Weighted clusters for the spin-1 Heisenberg model on a six-coordinated hexagonal net, J = (1, 1, 0.6)

Spins 1 sit on an infinite six-coordinated hexagonal net. Its 3D cell has six sites (A1 to A6), and A1(1,1,0) is A1 shifted by (1,1,0) cells. Each cell's 18 bonds form three symmetry classes:
class 1, J₁ = 1: A1–A1(1,1,0), A2–A2(1,0,0), A3–A3(0,1,0), A4–A4(1,1,0), A5–A5(0,1,0), A6–A6(1,0,0) (making chains)
class 2, J₂ = 1: A1–A5, A1–A6(0,2,1), A2–A4(0,2,0), A2–A5(−2,0,0), A3–A4, A3–A6(−2,0,0) (making chains)
class 3, J₃ = 0.6: A1–A2, A1–A3(0,0,1), A2–A3, A4–A5, A4–A6, A5–A6(0,0,1) (making chains)
H = Σ J Sᵢ·Sⱼ counts each bond once, with ħ = 1. Bound the ground-state energy per site, e.

Bounds are rounded outwards (lower ones down, upper ones up). Unless stated otherwise, gaps and percentages come from the printed numbers.

Let c₁, c₂, c₃ be the means of ⟨S·S⟩ over each class. Then e = c₁ + c₂ + 0.6 c₃. Adding angular momenta shows 2c₁ + 2c₂ ≥ −5 on a four-arm star (A1, A5, A1(1,1,0), A1(−1,−1,0), A6(0,2,1)) and 2c₁ + 2c₂ + 2c₃ ≥ −7 on a six-arm star (A1, A2, A5, A3(0,0,1), A1(1,1,0), A1(−1,−1,0), A6(0,2,1)). Multiplying by 0.2 and 0.3 and summing gives e ≥ −3.1000.

Any state bounds e from above. These repeat a unit along the given cell vectors, perhaps with commuting or disjoint gates on top, so that interval arithmetic can evaluate them on the infinite lattice.
optimized unit | repeated by | e ≤
18 unentangled spins | (1,2,0) (1,−1,0) (0,0,1) | −1.8 + 10⁻⁶
18 spins with 54 commuting gates exp(−iθSᶻSᶻ), one a bond, in local axes | (1,2,0) (1,−1,0) (0,0,1) | −2.0539
one 10-site and one 8-site cluster | (1,2,0) (1,−1,0) (0,0,1) | −1.9374
one 10-site and one 8-site cluster joined by six 3-site gates | (1,2,0) (1,−1,0) (0,0,1) | −2.0161

For Anderson's cluster bound, spread one cell's total couplings, 6 for c₁, 6 for c₂ and 3.6 for c₃, over the matching terms in a cluster, to make an operator W. Averaged over its symmetry copies, ⟨W⟩ = 6e in the ground state, so e ≥ λ/6 for its lowest eigenvalue λ. The weights can be tuned, and other terms added with weights that cancel over equivalent places, since neither changes that average. These are four of 34 clusters tried with tuned weights, each the best trade-off of bound and simplicity in its size range, except IV, picked as a weaker contrast:
I, A1 with four of its six neighbours: A1, A6(0,2,1), A1(−1,−1,0), A1(1,1,0), A3(0,0,1)
II, A1 with five of its six neighbours: A1, A6(0,2,1), A5, A1(−1,−1,0), A1(1,1,0), A3(0,0,1)
III, a pentagon with three of its 20 neighbours: A1, A2, A3, A4, A5, A2(1,0,0), A2(2,0,0), A5(0,1,0)
IV, a hexagon with two of its 24 neighbours: A1, A5, A4, A4(1,1,0), A5(1,1,0), A1(1,1,0), A2(2,0,0), A4(2,2,0)

The table has certified lower bounds on e, with the number of free weights in brackets. The gap is from a row's best bound to the best trial state's energy, relative to that energy's magnitude, 2.0539.
cluster | sites | bonds by class | equal weights | tuned weights | added pair terms | added four-site terms | gap | seconds
I | 5 | 2+1+1 | −3.3117 | −3.3117 (1) | −3.3117 (2) | none free | 61% | <0.1
II | 6 | 2+2+1 | −3.1230 | −3.1230 (2) | −3.1230 (4) | none free | 52% | <0.1
III | 8 | 3+3+3 | −3.1274 | −2.9855 (6) | −2.7663 (18) | −2.7647 (21) | 35% | 2
IV | 8 | 3+4+2 | −3.2143 | −3.1045 (6) | −2.9650 (20) | −2.9647 (23) | 44% | 2
On III, tuned weights close 13% of the gap from −3.1274, added pair terms 20% and added four-site terms 0.15%.

Number the sites of III from 1 to 8. Each row's terms share its weight evenly.
for | terms | equal weight | mean in a ground state of that W | tuned weight
c₁ | 2–6 | 2 | −1.217 | 2
c₁ | 5–8 | 2 | −1.411 | 2.2
c₁ | 6–7 | 2 | −1.465 | 1.8
c₂ | 1–5 | 2 | −0.934 | 2.8
c₂ | 3–4 | 2 | −1.788 | 0.4
c₂ | 5–7 | 2 | −1.041 | 2.8
c₃ | 1–2 | 1.2 | −1.148 | 1.6
c₃ | 2–3 | 1.2 | −0.747 | 0.7
c₃ | 4–5 | 1.2 | −0.649 | 1.3
Equal weights let c₂ be −1.788 on 3–4 but −0.934 on the equivalent 1–5. Tuning gives these two terms the weights 0.40 and 2.8, and both means become −1.157 in a mixture of the tuned W's lowest states. For total Sᶻ = 0, 1, 2, 3, 4, W's lowest levels are −17.9175, −17.9175, −17.9175, −17.4374, −15.9162, and no other sector goes below the least of them. With these rounded weights, interval Cholesky factorization proves W ≥ −17.9176, so e ≥ −2.9863. The table's −2.9855 comes from a separate certificate, with the weights tuned to seven decimals.

That optimum still tells apart operators that the lattice makes equivalent. Added terms equalize the sets (a), (b) and (c) in turn, each the best of up to four tried, using three of the twelve further free weights.
set | added terms | mean just before its turn | weight
(a) | S·S on 2–5 | 0.110 | −1.29
(a) | S·S on 4–7 | 0.815 | 1.29
(b) | S·S on 1–8 | 0.942 | 1.43
(b) | S·S on 5–6 | 0.256 | −1.43
(c) | S·S on 2–8 | 0.253 | 0.36
(c) | S·S on 4–6 | −0.063 | −0.36
The nine earlier weights are now 1.94, 3.02, 1.04, 2.78, 0.57, 2.65, 0.55, 0.77, 2.28. With this rounding, W ≥ −16.7714, so e ≥ −2.7953, a gain of 0.191. With unrounded weights, the three steps bring 48%, 47% and 5% of the gain. The table's −2.7663 comes from a separate certificate, with all 18 free weights tuned to seven decimals.

The best lower bound is the table's entry for III with added four-site terms, whose certificate isn't printed. So −2.7647 ≤ e ≤ −2.0539, which is 0.2539 to 0.9647 below the unentangled state's −1.8.
uncertified mean | optimum of cluster III | best trial state | difference × coefficient in e
c₁ | −1.2659 | −0.5814 | 0.6845
c₂ | −0.9941 | −1.1618 | −0.1677
c₃ | −0.8410 | −0.5180 | 0.1938
The last column adds up to 0.7106, which differs from cluster III's gap of 0.7108 owing to rounding.

Retuning cluster III, without added terms, at other values of J₃ gives these bounds, beside its uncertified means:
J₃ | e ≥ | c₁ | c₂ | c₃
0 | −2.6761 | −1.41 | −1.26 | 0.86
0.2 | −2.6660 | −1.29 | −1.25 | −0.65
0.4 | −2.8121 | −1.29 | −1.20 | −0.81
0.8 | −3.1798 | −1.26 | −1.11 | −1.01
1 | −3.3902 | −1.24 | −1.06 | −1.09
1.4 | −3.8471 | −1.20 | −0.98 | −1.19